A strict-correlation bound on the ground state of six electrons hopping on 7 sites of a triangular lattice

A finite lattice model has six spin-½ electrons, at most two per site. Along two unit vectors at 60°, the sites are A (2,0), B (3,0), C (1,1), D (2,1), E (0,2), F (1,2), G (0,3):

    A B
   C D
  E F
   G

The softened Coulomb pair energy 300/√(r² + 9) is rounded to w = 95, 87, 83, 75, 71 at squared distances r² = 1, 3, 4, 7, 9. A pair on one site has w = 100. A uniform field, adding 28 per unit of the first coordinate, gives the rounded site energies v = A 56, B 84, C 28, D 56, E 0, F 28, G 0. With n_i counting the particles on site i, the Hamiltonian is Ĥ = T + Σ v_i n_i + W, where W is the total repulsion and T hops with amplitude −t = −10 along the bonds AB, AC, AD, BD, CD, CE, CF, DF, EF, EG, FG. E₀ is its lowest eigenvalue.

Bounds are rounded outwards (lower ones down, upper ones up). Gaps come from the printed numbers.

The pair energies are
    A   B   C   D   E   F   G
A 100  95  95  95  83  87  75
B     100  87  95  75  83  71
C         100  95  95  95  87
D             100  87  95  83
E                 100  95  95
F                     100  95
G                         100

Upper bounds. Without hopping, the best configuration (list of occupied sites) is ABEEGG, with repulsion 1283 and site energy 140, so E₀ ≤ 1423. A trial vector from diagonalizing 1225 states of least |S_z| gives E₀ ≤ 1370.321, with ⟨n⟩ = A 0.92, B 0.57, C 0.36, D 0.31, E 1.69, F 0.18, G 1.96 (rounding makes them total 5.99). Gaps are relative to the 52.679 that hopping gains.

Lower bounds. For any potential u, Ĥ = (T + Σ (v_i + u_i) n_i) + (W − Σ u_i n_i). The first part describes free fermions, and is at least the sum of its lowest filled levels, which are rounded down here. The second is classical, and is at least its minimum over the 357 configurations.
1. Take u = 0. The filled levels sum to −2·17.626 + 2·7.032 + 2·18.678 = 16.168. The classical minimum is 1247, at ABBEGG. So E₀ ≥ 1263.168 (gap 203%).
2. Take u = −v, which leaves bare hopping. The filled levels sum to −2·33.539 − 2·17.321 + 2·0.000 = −101.720. The classical minimum is 1283 + 140 = 1423, at ABEEGG. So E₀ ≥ 1321.280 (gap 93%).
3. Take the mean field of the trial occupations, Σ_{j≠i} w_ij ⟨n_j⟩ + 50⟨n_i⟩, rounded and shifted: u = (25, 16, 91, 76, 26, 105, 0). The filled levels sum to −2·4.750 + 2·27.888 + 2·70.924 = 188.124. The classical minimum is 1440 − 544 = 896, at CCDDFF. So E₀ ≥ 1084.124 (gap 543%).
4. Maximize over u, which is Kohn–Sham theory with the strictly correlated functional, and round: u = (26, 0, 63, 48, 64, 70, 52). The filled levels sum to 2·41.135 + 2·60.624 + 2·68.816 = 341.150. The classical minimum is 1315 − 290 = 1025, at AAEFGG (tied with ABEEGG, ACDEGG, ADEEGG, BCCEGG, BCEEFG and BCEFGG). So E₀ ≥ 1366.150 (gap 7.9%).

Before u is rounded, mixtures of the free ground states and of the classical minima share one density, A 0.87, B 0.57, C 0.43, D 0.32, E 1.65, F 0.20, G 1.96 (uncertified). The determinant of the filled levels is itself a trial state, with energy at most 1371.0. The gap of 4.171 has two sources: the trial vector lies 0.511 above step 4's sum of levels and 3.660 above its classical minimum. Eight of the vector's likeliest configurations are
configuration | repulsion W | Σu | W − Σu above its minimum | probability
ABEEGG | 1283 | 258 | 0 | 0.181
AAEEGG | 1312 | 284 | 3 | 0.132
ADEEGG | 1331 | 306 | 0 | 0.100
BDEEGG | 1307 | 280 | 2 | 0.059
ACEEGG | 1355 | 321 | 9 | 0.059
BCEEGG | 1323 | 295 | 3 | 0.046
ABCEGG | 1286 | 257 | 4 | 0.046
BBEEGG | 1264 | 232 | 7 | 0.042

Changing the hopping, with u optimized anew and each gap relative to that hopping's gain:
t | E₀ ≥, with u = 0 | E₀ ≥, best u | E₀ ≤ | gap
2 | 1298.1 | 1417.08 | 1418.42 | 29%
5 | 1287.8 | 1401.74 | 1404.18 | 13%
10 | 1263.1 | 1366.150 | 1370.321 | 7.9%
20 | 1194.2 | 1281.09 | 1287.56 | 4.8%
50 | 926.3 | 996.39 | 1005.58 | 2.2%
200 | −576.6 | −511.64 | −500.86 | 0.56%